Anticommutation bounds for the Ising–Dzyaloshinskii–Moriya model on a 2×3 grid

With Pauli matrices X, Y, Z on 6 sites, H is the sum of
−2ZᵢZⱼ + XᵢYⱼ − YᵢXⱼ on i–j = 1–2, 1–4, 2–3, 2–5, 3–6, 4–5, 5–6
Bound its lowest eigenvalue E₀.

Bounds, including those on the stars' eigenvalues, are rounded outwards (lower ones down, upper ones up). Percentages come from the printed bounds.

The 21 terms alone give E₀ ≥ −7×2 − 14×1 = −28. If strings P anticommute in pairs, (Σ cP)² = Σ c². Split H into such groups, and add up their minima:
  −2Z₁Z₂ − Y₂X₃ + X₂Y₅ ≥ −√6
  X₁Y₂ + X₂Y₃ − 2Z₂Z₅ ≥ −√6
  −Y₁X₂ + X₁Y₄ ≥ −√2
  −2Z₁Z₄ − Y₄X₅ ≥ −√5
  −Y₁X₄ − 2Z₄Z₅ ≥ −√5
  −2Z₂Z₃ − Y₃X₆ ≥ −√5
  −Y₂X₅ + X₄Y₅ − 2Z₅Z₆ ≥ −√6
  −2Z₃Z₆ + X₅Y₆ ≥ −√5
  X₃Y₆ − Y₅X₆ ≥ −√2
So E₀ ≥ −3×√6 − 2×√2 − 4×√5 ≥ −19.122.

Halving some terms between two groups does better:
  −2Z₁Z₂ − Y₂X₃ + X₂Y₅ ≥ −√6
  X₁Y₂ + X₂Y₃ − Z₂Z₅ ≥ −√3
  −Y₁X₂ − 2Z₂Z₃ − Y₂X₅ ≥ −√6
  −2Z₁Z₄ − Y₄X₅ ≥ −√5
  X₁Y₄ − Z₄Z₅ ≥ −√2
  −Y₁X₄ − Z₄Z₅ ≥ −√2
  −Z₂Z₅ + X₄Y₅ + X₅Y₆ ≥ −√3
  −2Z₃Z₆ − Y₅X₆ ≥ −√5
  X₃Y₆ − Z₅Z₆ ≥ −√2
  −Y₃X₆ − Z₅Z₆ ≥ −√2
So E₀ ≥ −2×√6 − 2×√3 − 2×√5 − 4×√2 ≥ −18.493.

Or split H into stars, each with half of each of one site's bonds. Their lowest eigenvalues are at least −2.001 for {1,3,4,6} and −3.001 for {2,5}, so E₀ ≥ −14.006.

From above, take a stabilizer state with Z₁Z₂ = Z₁Z₄ = Z₂Z₃ = Z₂Z₅ = Z₃Z₆ = +1. Then Z₄Z₅ = Z₁Z₂·Z₁Z₄·Z₂Z₅ = +1 and Z₅Z₆ = Z₂Z₃·Z₂Z₅·Z₃Z₆ = +1. The other 14 terms average 0, as each anticommutes with one of these (X₁Y₂ with Z₁Z₄, Y₁X₂ with Z₁Z₄, X₁Y₄ with Z₁Z₂, Y₁X₄ with Z₁Z₂, X₂Y₃ with Z₁Z₂, Y₂X₃ with Z₁Z₂, X₂Y₅ with Z₁Z₂, Y₂X₅ with Z₁Z₂, …). So E₀ ≤ −7×2 = −14.

Diagonalization certifies −14.00001 ≤ E₀ ≤ −13.99999. Relative to that upper bound, the groups are 32% off, the stars 0.043% and the stabilizer state <0.001%. A moment bound minimizes ⟨H⟩ requiring only ⟨O†O⟩ ≥ 0, for O in the span of 1 and:
  the 18 single Paulis (45 moments after symmetry): no gain over −28
  the 21 terms, knowing only which anticommute (Lovász): E₀ ≥ −18.396, 31% off
  the terms, with their true products (132 moments): E₀ ≥ −14.00001, <0.001% off
  + all strings on a site or bond (234 moments): E₀ ≥ −14.00001, <0.001% off
  + products of touching terms (438 moments, 0.3 s): E₀ ≥ −14.00001, <0.001% off
  + products of any two terms (543 moments, 1 s): E₀ ≥ −14.00001, <0.001% off

Uncertified means of each type of term:
term | Lovász | last relaxation | a ground state
ZZ | 0.766 | 1.000 | 1.000
XY | −0.548 | 0.000 | 0.000
YX | 0.548 | 0.000 | 0.000